Weighted Anderson clusters for the spin-1 Heisenberg diamond chain

Each cell n ∈ ℤ has spins aₙ, bₙ and cₙ of length 1 (ħ = 1), and

H = Σₙ [aₙ·bₙ + aₙ·cₙ + bₙ·aₙ₊₁ + cₙ·aₙ₊₁ + 0.5 bₙ·cₙ].

Bound the ground-state energy per cell, e, by sharing each coupling among its copies in a finite cluster, equally and then optimally.

Gaps come from the printed, rounded bounds. A tiny safety margin can put a bound just below a level that is a round number.

If the translates of K add up to H, then e is at least K's lowest level. All bounds are verified and rounded outwards. On the consecutive sites a₁, b₁, c₁, a₂, b₂, c₂ (written a₁…c₂), equal shares give

K = (1/2) (a₁·b₁ + a₂·b₂ + a₁·c₁ + a₂·c₂) + b₁·a₂ + c₁·a₂ + (1/4) (b₁·c₁ + b₂·c₂).

The lowest sectors of K begin at −4.750 for total spin 0 (15 multiplets), −4.7963 for 1 (36), −4.691 for 2 (40) and −3.886 for 3 (29). So e ≥ −4.797.

The lowest multiplet has ⟨a₁·b₁⟩ = −1.46 and ⟨a₂·b₂⟩ = −0.51; ⟨a₁·c₁⟩ = −1.46 and ⟨a₂·c₂⟩ = −0.51; ⟨b₁·c₁⟩ = 1.00 and ⟨b₂·c₂⟩ = −1.00. To first order, moving part of a positive coupling to a copy with a higher mean raises the level. Optimizing and rounding gives

K = a₂·b₂ + a₂·c₂ + b₁·a₂ + c₁·a₂ + 0.25 b₁·c₁ + 0.25 b₂·c₂.

The lowest sectors of K begin at −4.000 for total spin 1, −4.50000 for 2, −4.5 for 3 and −4.5 for 4. So e ≥ −4.50001. These shares leave a₁ out altogether. This cluster's −4.5 in the table below was confirmed in exact arithmetic.

Matrix-product states of bond dimension χ give e ≤ −4.122 (χ = 2), −4.376 (χ = 4) and −4.393 (χ = 8 to 48). For 9 of the 14 clusters tried, picked by their results, the table has the lower bound with equal shares, that level's total spin, and the bound with optimized shares. A gap is the distance to −4.393 as a fraction of |e| ≈ 4.393.

cluster | spins | states | equal shares | total spin | gap | optimized | gap | time
a₁…a₂ | 4 | 81 | −5.5 | 0 | 25% | −5.5 | 25% | 0.02 s
a₁…b₂ | 5 | 243 | −5.083 | 1 | 16% | −5.073 | 15% | 0.03 s
b₁…c₂ | 5 | 243 | −4.5 | 3 | 2.4% | −4.5 | 2.4% | 0.02 s
c₁…a₃ | 5 | 243 | −5.083 | 1 | 16% | −5.073 | 15% | 0.03 s
a₁…c₂ | 6 | 729 | −4.797 | 1 | 9.2% | −4.5 | 2.4% | 0.07 s
b₁…b₃ | 7 | 2187 | −4.662 | 2 | 6.1% | −4.493 | 2.3% | 0.2 s
b₁…c₃ | 8 | 6561 | −4.450 | 4 | 1.3% | −4.445 | 1.2% | 0.3 s
a₁…c₃ | 9 | 19683 | −4.601 | 2 | 4.7% | −4.444 | 1.2% | 3 s
b₁…a₄ | 9 | 19683 | −4.601 | 2 | 4.7% | −4.444 | 1.2% | 2 s

So −4.444 ≤ e ≤ −4.393. The lower bound comes from the row b₁…a₄, whose shares are listed below. The cluster a₁…b₂, which cuts b₀·a₁, c₀·a₁ on the left and a₂·c₂, b₂·a₃, b₂·c₂ on the right, leaves an optimized gap of 0.680, which is 6.4 times the 0.107 of b₁…c₂, which cuts a₁·b₁, a₁·c₁ on the left and b₂·a₃, c₂·a₃ on the right. On b₁…b₃ optimizing gains 0.169. With the rest kept equal, reweighting aₙ·bₙ, bₙ·aₙ₊₁ and cₙ·aₙ₊₁ alone recovers over 99.9% of the unrounded gain; bₙ·cₙ alone, 28% (separate gains need not add up).

On b₁…a₄, the rounded shares below, listed from left to right, prove e ≥ −4.444. At the optimum, some state of the lowest level gives all copies of a term one mean. The means are uncertified.

term | copies' means at equal shares | new shares | common mean at the optimum | trial state
aₙ·bₙ | −1.37, −1.30 | 0.53, 0.47 | −1.239 | −1.223
aₙ·cₙ | −1.37, −1.30 | 0.53, 0.47 | −1.239 | −1.223
bₙ·aₙ₊₁ | −0.60, −1.08, −1.46 | 0.44, 0.54, 0.02 | −1.233 | −1.223
cₙ·aₙ₊₁ | −0.60, −1.08, −1.46 | 0.44, 0.54, 0.02 | −1.233 | −1.223
bₙ·cₙ | −1.00, 1.00, 1.00 | 0.17, 0.16, 0.17 | 1.000 | 1.000

Periodic rings have the uncertified energies per cell −4.5000 for 2 cells (below [−4.444, −4.393]) and −4.4160 for 3 (inside).

With coupling J on bₙ·cₙ, the cluster a₁…c₂ has these rounded best shares. The upper bounds use χ ≤ 16.

J | equal-share bound | shares of aₙ·bₙ | aₙ·cₙ | bₙ·cₙ | e ≥ | e ≤
0.25 | −4.941 | 0, 1 | 0, 1 | 0.125, 0.125 | −4.75 | −4.643
0.75 | −4.875 | 0, 1 | 0, 1 | 0.375, 0.375 | −4.25 | −4.143
1 | −5 | 0, 1 | 0, 1 | 0.5, 0.5 | −4 | −3.893
1.5 | −5.25 | 0, 1 | 0, 1 | 1, 0.5 | −4.5 | −4.300